The best shape of cluster for the Hubbard model on the anisotropic triangular lattice at n = 2/3

Spin-½ electrons move on an infinite two-dimensional lattice. The bond vectors, in the lattice basis, are of two types:
  α (sides): (1,0), (0,1), with t = 1
  β (one diagonal): (1,1), with t = 0.7
Each site has six bonds.

  H = −Σ_bonds t T_ij + Σ_sites U d_i,

with T_ij = Σ_σ (c†_iσ c_jσ + h.c.), n_i = n_i↑ + n_i↓ and d_i = n_i↑ n_i↓. Here U = 10. There are n = 2/3 electrons per site, and e is the ground-state energy per site.

Which of these clusters of seven sites gives the highest lower bound on e? Sites are named by position, so 10 is the site at (1,0).
  (a) 00 01 12 23 34 45 56
  (b) 00 11 12 23 34 45 56
  (c) 00 11 22 23 33 44 55
  (d) 00 01 12 13 22 23 34
  (e) 01 02 11 12 20 21 23
  (f) 00 01 11 21 22 32 43
  (g) 00 01 02 10 11 12 21
  (h) 00 01 02 10 11 12 22
  (i) 00 01 10 11 12 21 22

Bounds are rounded outwards (lower ones down, upper ones up). Gaps come from the printed numbers.

Averaging a ground state over the lattice's symmetries keeps its energy and gives equivalent terms equal means. So if a cluster operator h has the same total coefficient, for each type of term, as one cell of H − μ Σ n_i, then e − (2/3)μ = ⟨h⟩, which is at least the lowest level λ of h over all sectors of particle number and Sᶻ. Each bound has its own best μ, and a cluster's means refer to a mixture of the lowest states of h with the right density. A cell has two α bonds and one β bond, so with the sites numbered as listed, equal weights are:
cluster | bonds | shape | weight of a bond (α, β) | of a site
(a) | α 12, β 23 34 45 56 67 | path | 2, 1/5 | 1/7
(b) | α 23, β 12 34 45 56 67 | path | 2, 1/5 | 1/7
(c) | α 34 45, β 12 23 35 56 67 | triangle, four dangling sites | 1, 1/5 | 1/7
(d) | α 12 34 35 46 56, β 23 36 67 | two triangles, three dangling sites | 2/5, 1/3 | 1/7
(e) | α 12 13 24 34 36 56, β 14 47 | two triangles, three dangling sites | 1/3, 1/2 | 1/7
(f) | α 12 23 34 45 56, β 13 35 46 67 | three triangles, one dangling site | 2/5, 1/4 | 1/7
(g) | α 12 14 23 25 36 45 56 57, β 15 26 47 | five triangles | 1/4, 1/3 | 1/7
(h) | α 12 14 23 25 36 45 56 67, β 15 26 57 | five triangles | 1/4, 1/3 | 1/7
(i) | α 12 13 24 34 45 46 57 67, β 14 25 36 47 | six triangles | 1/4, 1/4 | 1/7

Upper bounds come from trial states. Uncorrelated sites, filled at random so as to minimize just the on-site terms, have energy 0. A Hartree–Fock state in a tripled cell (local spins up to 0.34, hardly any net spin, densities that differ by up to 0.34 on equivalent sites) gives e ≤ −0.9683. Separate strips holding 5/6 of the bonds, in matrix-product states of bond dimension 120, give e ≤ −1.0997. A gap is the distance from a lower bound to −1.0997, relative to the energy 1.0997 gained over the uncorrelated sites.

Each bound is at its best μ. N lists the particle numbers in one optimal mixture, with uncertified probabilities.
cluster | equal weights | optimized weights | gap | N | seconds
(a) | −3.7813 | −2.7007 | 146% | 4 (0.33), 5 (0.67) | 3
(b) | −3.7084 | −2.6171 | 138% | 4 (0.33), 5 (0.67) | 4
(c) | −2.8166 | −2.3924 | 118% | 4 (0.33), 5 (0.67) | 2
(d) | −2.1117 | −1.8629 | 69% | 4 (0.33), 5 (0.67) | 2
(e) | −2.1058 | −1.8771 | 71% | 4 (0.35), 5 (0.63), 6 (0.02) | 3
(f) | −2.2556 | −2.0685 | 88% | 4 (0.338), 5 (0.657), others (0.005) | 2
(g) | −1.8478 | −1.6959 | 54% | 4 (0.33), 5 (0.67) | 3
(h) | −1.7942 | −1.6725 | 52% | 4 (0.33), 5 (0.67) | 2
(i) | −1.6882 | −1.5681 | 43% | 4 (0.33), 5 (0.67) | 1

Cluster (i) is best either way. Reweighting helps (b) most, by 1.0913.

The weights of (a), at μ = −1.07, round to
  h = −2 T_12 − 0.41 T_23 − 0.25 T_34 − 0.03 T_45 − 0.01 T_56 + 3.8 d_1 + 5.09 d_2 + 0.71 d_3 + 0.31 d_4 + 0.08 d_5 + 0.01 d_6 + 0.5 n_1 + 0.48 n_2 + 0.05 n_3 + 0.04 n_4.
With 0, 1, 2, … electrons the lowest levels are about 0.00, −1.56, −1.950, −1.981, −1.990, −1.990, −1.990, −1.983, −1.967, −1.87, −1.70, −1.08, −0.14, 5.09, 12.14. The proved minimum gives e ≥ −1.9896 − 1.07 × 2/3 ≥ −2.7030. A separate certificate, not shown, has less rounded coefficients, and its own minimum over all particle numbers gives −2.7007.

The weights of (h), at μ = 0.9, round to
  h = −0.26 T_12 − 0.07 T_14 − 0.2 T_23 − 0.41 T_25 − 0.15 T_36 − 0.34 T_45 − 0.44 T_56 − 0.13 T_67 − 0.26 T_15 − 0.17 T_26 − 0.27 T_57 + 0.84 d_1 + 2.11 d_2 + 0.63 d_3 + 0.62 d_4 + 3.83 d_5 + 1.72 d_6 + 0.25 d_7 − 0.06 n_1 − 0.27 n_2 − 0.38 n_5 − 0.19 n_6.
The levels are about 0.00, −1.22, −2.05, −2.17, −2.272, −2.273, −2.227, −1.95, −1.55, −0.92, −0.16, 0.79, 2.48, 4.51, 8.20. The proved minimum gives e ≥ −2.2732 + 0.9 × 2/3 = −1.6732. A separate certificate with less rounded coefficients gives −1.6725.

For (i), at μ = 0.78, h is the sum over rows of the coefficient times the average of the operators.
operators | equal share | mean at equal shares (uncertified) | optimized coefficient, rounded
T_ij on α bonds, total −2:
  T_12, T_13, T_57, T_67 | 1/2 | 0.86 | −0.11
  T_24, T_34, T_45, T_46 | 1/2 | 0.70 | −1.89
T_ij on β bonds, total −0.7:
  T_14, T_47 | 1/2 | 0.64 | −0.65
  T_25, T_36 | 1/2 | 0.59 | −0.05
d_i, total 10:
  d_1, d_7 | 2/7 | 0.04 | 0.77
  d_2, d_3, d_5, d_6 | 4/7 | 0.03 | 3.2
  d_4 | 1/7 | 0.04 | 6.03
n_i, total −0.78:
  n_1, n_7 | 2/7 | 0.69 | −0.06
  n_2, n_3, n_5, n_6 | 4/7 | 0.67 | −0.28
  n_4 | 1/7 | 0.61 | −0.44
The levels are about 0.00, −1.34, −2.02, −2.062, −2.090, −2.089, −2.079, −1.92, −1.58, −1.14, −0.49, 0.22, 0.94, 2.64, 8.44. The proved minimum gives e ≥ −2.0897 + 0.78 × 2/3 = −1.5697. A separate certificate with less rounded coefficients gives −1.5681. Equal weights let ⟨T_12⟩ exceed ⟨T_24⟩ by 0.16, and the optimum brings both to about 0.72.

The gap 0.4684 of (i) splits among the terms of H by the difference of their uncertified means:
term | coefficient per site | mean in the bound | in the best trial state | part of the gap
T_ij on α bonds | −2 | 0.7182 | 0.5092 | 0.418
T_ij on β bonds | −0.7 | 0.5537 | 0.4047 | 0.104
d_i | 10 | 0.0256 | 0.0202 | −0.054

Two shapes can share H, each adding its own λ. Pairing (i) with (a), (b), (c), (d), (e), (f), (g) or (h) gains nothing at this precision.

Result: −1.5681 ≤ e ≤ −1.0997, a gap of 43%. The lower bound comes from the separate certificate for cluster (i). The best mean-field energy found, −0.9683, is too high by 0.1314 to 0.5998.

With U set to zero, the optimized bounds become (a) −3.4098, (b) −3.3459, (c) −3.1222, (d) −2.5103, (e) −2.4992, (f) −2.7598, (g) −2.2912, (h) −2.2700 and (i) −2.1040, so the lead is unchanged.